Rydberg blockade on a 27-site patch of the kagome lattice, at detuning Δ = 1

27 atoms sit on a triangular grid of spacing 1 (dots are empty):
 .   .   .   1   .   2   3
   .   4   .   5   .   6
 7   8   9  10  11  12  13
  14   .  15   .  16   .
 .   .  17  18  19  20  21
   .  22   .  23   .   .
 .   .   .  24  25  26   .
   .   .   .   .  27   .
A radius of 1.9 blockades 72 pairs. No such pair may be doubly excited. In units of half the Rabi frequency, H = −Σ σˣᵢ − Δk on the allowed configurations, where k counts excited atoms and Δ = 1. Bound the lowest energy E₀.

Bounds, including those on Hψ/ψ, ⟨k⟩ and the cliques' levels, are rounded outwards (lower ones down, upper ones up). Widths come from the printed bounds.

Keeping the blockade only inside the cliques {1,4,10}, {2,3,6}, {5,11,12}, {7,8,14}, {9,15,17}, {13,16,21}, {18,22,24}, {19,20,23}, {25,26,27} enlarges the space, which can only lower the energy. Each clique is then a superatom whose drive grows as √size, with lowest level −(1 + √(1 + 4×3))/2 > −2.303, so E₀ ≥ −9×2.303 = −20.727.

Off-diagonal elements are ≤ 0, so E₀ ≥ min Hψ/ψ for any ψ > 0 (Barta). The N(k) configurations with k excitations leave at most F(k) atoms free to be excited. Take ψ = 0.77ᵏ. Then Hψ/ψ (last column) is lowest for an excited set that leaves the most free:
k | N | such a set | its free atoms | F | −k/0.77 − k − 0.77F ≥
0 | 1 | {} | {1…27} | 27 | −20.79
1 | 27 | {1} | {2,3,6,7,8,9,11…27} | 23 | −20.01
2 | 279 | {1,7} | {2,3,6,9,11,12,13,15…27} | 20 | −20
3 | 1429 | {1,7,9} | {2,3,6,11,12,13,16,18…27} | 17 | −19.99
4 | 3927 | {1,3,12,21} | {7,8,9,14,15,17,18,19,22…27} | 14 | −19.98
5 | 5883 | {1,3,7,12,21} | {9,15,17,18,19,22…27} | 11 | −19.97
6 | 4689 | {1,2,7,9,11,13} | {18,20,22…27} | 8 | −19.96
7 | 1878 | {1,2,7,9,11,13,20} | {18,22,24,25,27} | 5 | −19.95
8 | 345 | {1,2,7,9,11,13,18,20} | {25,27} | 2 | −19.93
9 | 22 | {1,2,7,9,11,13,18,20,25} | {} | 0 | −20.69
So this ψ gives E₀ ≥ −20.79. From above, ψ = 0.8ᵏ weights the rows by N×0.64ᵏ ≈ 1, 17.3, 114, 375, 659, 632, 322, 82.6, 9.71, 0.396. The unrounded weights give ⟨k⟩ ≥ 4.409, so E₀ ≤ −(1 + 2/0.8)⟨k⟩ ≤ −15.43.

Now let ψ be any function of k. Barta gives E₀ ≥ −19.97 if every ratio r(k) = ψ(k+1)/ψ(k) has F(k)r(k) ≤ 19.97 − k − k/r(k−1). Rounding each down:
  r(0) = 19.97/27 → 0.739
  r(1) = (19.97 − 1 − 1/0.739)/23 → 0.765
  r(2) = (19.97 − 2 − 2/0.765)/20 → 0.767
  r(3) = (19.97 − 3 − 3/0.767)/17 → 0.768
  r(4) = (19.97 − 4 − 4/0.768)/14 → 0.768
  r(5) = (19.97 − 5 − 5/0.768)/11 → 0.769
  r(6) = (19.97 − 6 − 6/0.769)/8 → 0.77
  r(7) = (19.97 − 7 − 7/0.77)/5 → 0.775
  r(8) = (19.97 − 8 − 8/0.775)/2 → 0.823
and finally 19.97 − 9 − 9/0.823 ≈ 0.034 ≥ 0. This is a tridiagonal eigenproblem with squared off-diagonals (k+1)F(k) = 27, 46, 60, 68, 70, 66, 56, 40, 18. Rayleigh's upper bound replaces F(k) by its mean (k+1)N(k+1)/N(k), giving 27, 2²×279/27 ≈ 41.3, 3²×1429/279 ≈ 46.1, 4²×3927/1429 ≈ 44.0, 5²×5883/3927 ≈ 37.5, 6²×4689/5883 ≈ 28.7, 7²×1878/4689 ≈ 19.6, 8²×345/1878 ≈ 11.8, 9²×22/345 ≈ 5.17.

Barta's and Rayleigh's bounds, each optimized separately, with parameters counted after symmetry and widths relative to the 7.317 that driving provably gains below −9:
  ψ(k), from the two tridiagonal eigenvalues (9 parameters): [−19.9648, −15.5207], 61%
  a factor per excited atom (9 parameters): [−20.7250, −16.0758], 64%
  × a function of k (17 parameters, 0.1 s): [−19.3377, −16.1010], 44%
  × a factor per free atom (26 parameters, 0.3 s): [−17.2517, −16.2649], 13%
  × pair factors at distance 2 in the blockade graph (65 parameters, 3 s): [−16.7537, −16.2956], 6.3%
  eigenvector (all 18,480 configurations): [−16.3171, −16.3170]

Eigenvectors also give E₀ ≥ −15.0828 at Δ = 0.75 and −17.704 at 1.25. By concavity in Δ, the ground state's ⟨k⟩ lies between 4(16.317 − 15.0828) = 4.9368 and 4(17.704 − 16.317) = 5.548.